Symmetry sectors of spinless fermions on a square pyramid

The bonds ⟨ij⟩ are 1–2, 1–4, 1–5, 2–3, 2–5, 3–4, 3–5, 4–5. N fermions have H = Σ [V nᵢnⱼ − t(cᵢ†cⱼ + cⱼ†cᵢ)]. Enclose the lowest eigenvalue E₀, and find its symmetry, for
  (a) N = 3; t = 1; V = 4
  (b) N = 3; t = 2; V = 1
  (c) N = 3; t = 1; V = 6
  (d) N = 3; t = 1; V = 2 on 1–2, 1–4, 2–3, 3–4 and −2 elsewhere

Bounds are rounded outwards (lower ones down, upper ones up), and the distance from E₀ to the levels of any other sector is rounded down.

(a) Label each site by its occupation, and order the creation operators by site. A symmetry relabels them, and reordering gives a sign. Split the 10 states by their signs under the site swap (1 2)(3 4) and the site swap (1 3)(2 4). In a sector, the amplitudes of a few configurations fix the rest, and each row below gives Hψ at one of them.

Sector (+ +), on 11100: one level, 10.

Sector (+ −), on 11100, 10101, 10011: [[8, 1, −1], [2, 8, −2], [−2, −2, 12]]. Its characteristic polynomial is x³ − 28x² + 248x − 704 = (x − 8)(x² − 20x + 88). The lowest root is 10 − 2√3 ≈ 6.5359.

Sector (− +), on 11100, 11001, 10011: [[6, −1, 1], [−2, 12, 0], [2, 0, 12]]. Its polynomial is x³ − 30x² + 284x − 816 = (x − 12)(x² − 18x + 68). The lowest root is 9 − √13 ≈ 5.3944.

Sector (− −), on 11100, 11001, 10101: [[8, −1, 1], [−2, 12, −2], [2, −2, 8]]. Its polynomial is that of (+ −).

So E₀ = 9 − √13 ≈ 5.3944, in sector (− +). Every level of the other sectors is at least 1.14 higher. A bound from the fully symmetric sector alone would have been false.

(b) Split the 10 states by their signs under the site swap (1 2)(3 4) and the site swap (1 3)(2 4).

Sector (+ +), on 11100: one level, 6.

Sector (+ −), on 11100, 10101, 10011: [[2, 2, −2], [4, 2, −4], [−4, −4, 3]]. Its polynomial is x³ − 7x² − 16x − 4. At x = −1.6 − u, it is −(u³ + 11.8u² + 14.08u + 0.416), which has no zero for u ≥ 0, and at x = −1.5 it has the other sign, 0.875. So the lowest root lies between −1.6 and −1.5.

Sector (− +), on 11100, 11001, 10011: [[−2, −2, 2], [−4, 3, 0], [4, 0, 3]]. Its polynomial is x³ − 4x² − 19x + 66 = (x − 3)(x² − x − 22). The lowest root is 1/2 − √89/2 ≈ −4.2170.

Sector (− −), on 11100, 11001, 10101: [[2, −2, 2], [−4, 3, −4], [4, −4, 2]]. Its polynomial is that of (+ −).

So E₀ = 1/2 − √89/2 ≈ −4.2170, in sector (− +). Every level of the other sectors is at least 2.61 higher. A bound from the fully symmetric sector alone would have been false.

(c) Split the 10 states by their signs under the site swap (1 2)(3 4) and the site swap (1 3)(2 4).

Sector (+ +), on 11100: one level, 14.

Sector (+ −), on 11100, 10101, 10011: [[12, 1, −1], [2, 12, −2], [−2, −2, 18]]. Its polynomial is x³ − 42x² + 568x − 2492. At x = 10.5 − u, it is −(u³ + 10.5u² + 16.75u + 0.875), and at x = 10.6 it is 0.696. So the lowest root lies between 10.5 and 10.6.

Sector (− +), on 11100, 11001, 10011: [[10, −1, 1], [−2, 18, 0], [2, 0, 18]]. Its polynomial is x³ − 46x² + 680x − 3168 = (x − 18)(x² − 28x + 176). The lowest root is 14 − 2√5 ≈ 9.5279.

Sector (− −), on 11100, 11001, 10101: [[12, −1, 1], [−2, 18, −2], [2, −2, 12]]. Its polynomial is that of (+ −).

So E₀ = 14 − 2√5 ≈ 9.5279, in sector (− +). Every level of the other sectors is at least 0.97 higher. A bound from the fully symmetric sector alone would have been false.

(d) Split the 10 states by their signs under the site swap (1 2)(3 4) and the site swap (1 3)(2 4).

Sector (+ +), on 11100: one level, 6.

Sector (+ −), on 11100, 10101, 10011: [[4, 1, −1], [2, −4, −2], [−2, −2, −2]]. Its polynomial is x³ + 2x² − 24x − 36. At x = −5.27 − u, it is −(u³ + 13.81u² + 38.2387u + 0.337…), and at x = −5.26 it is about 0.044. So the lowest root lies between −5.27 and −5.26.

Sector (− +), on 11100, 11001, 10011: [[2, −1, 1], [−2, −2, 0], [2, 0, −2]]. Each diagonal entry, less the sizes of the rest of its row, gives the start of a Gershgorin disc: 0, −4, −4. So no level is below −4.

Sector (− −), on 11100, 11001, 10101: [[4, −1, 1], [−2, −2, −2], [2, −2, −4]]. Its polynomial is that of (+ −).

So −5.27 ≤ E₀ ≤ −5.26, in sectors (+ −) and (− −). Every level of the other sectors is at least 1.26 higher. A bound from the fully symmetric sector alone would have been false.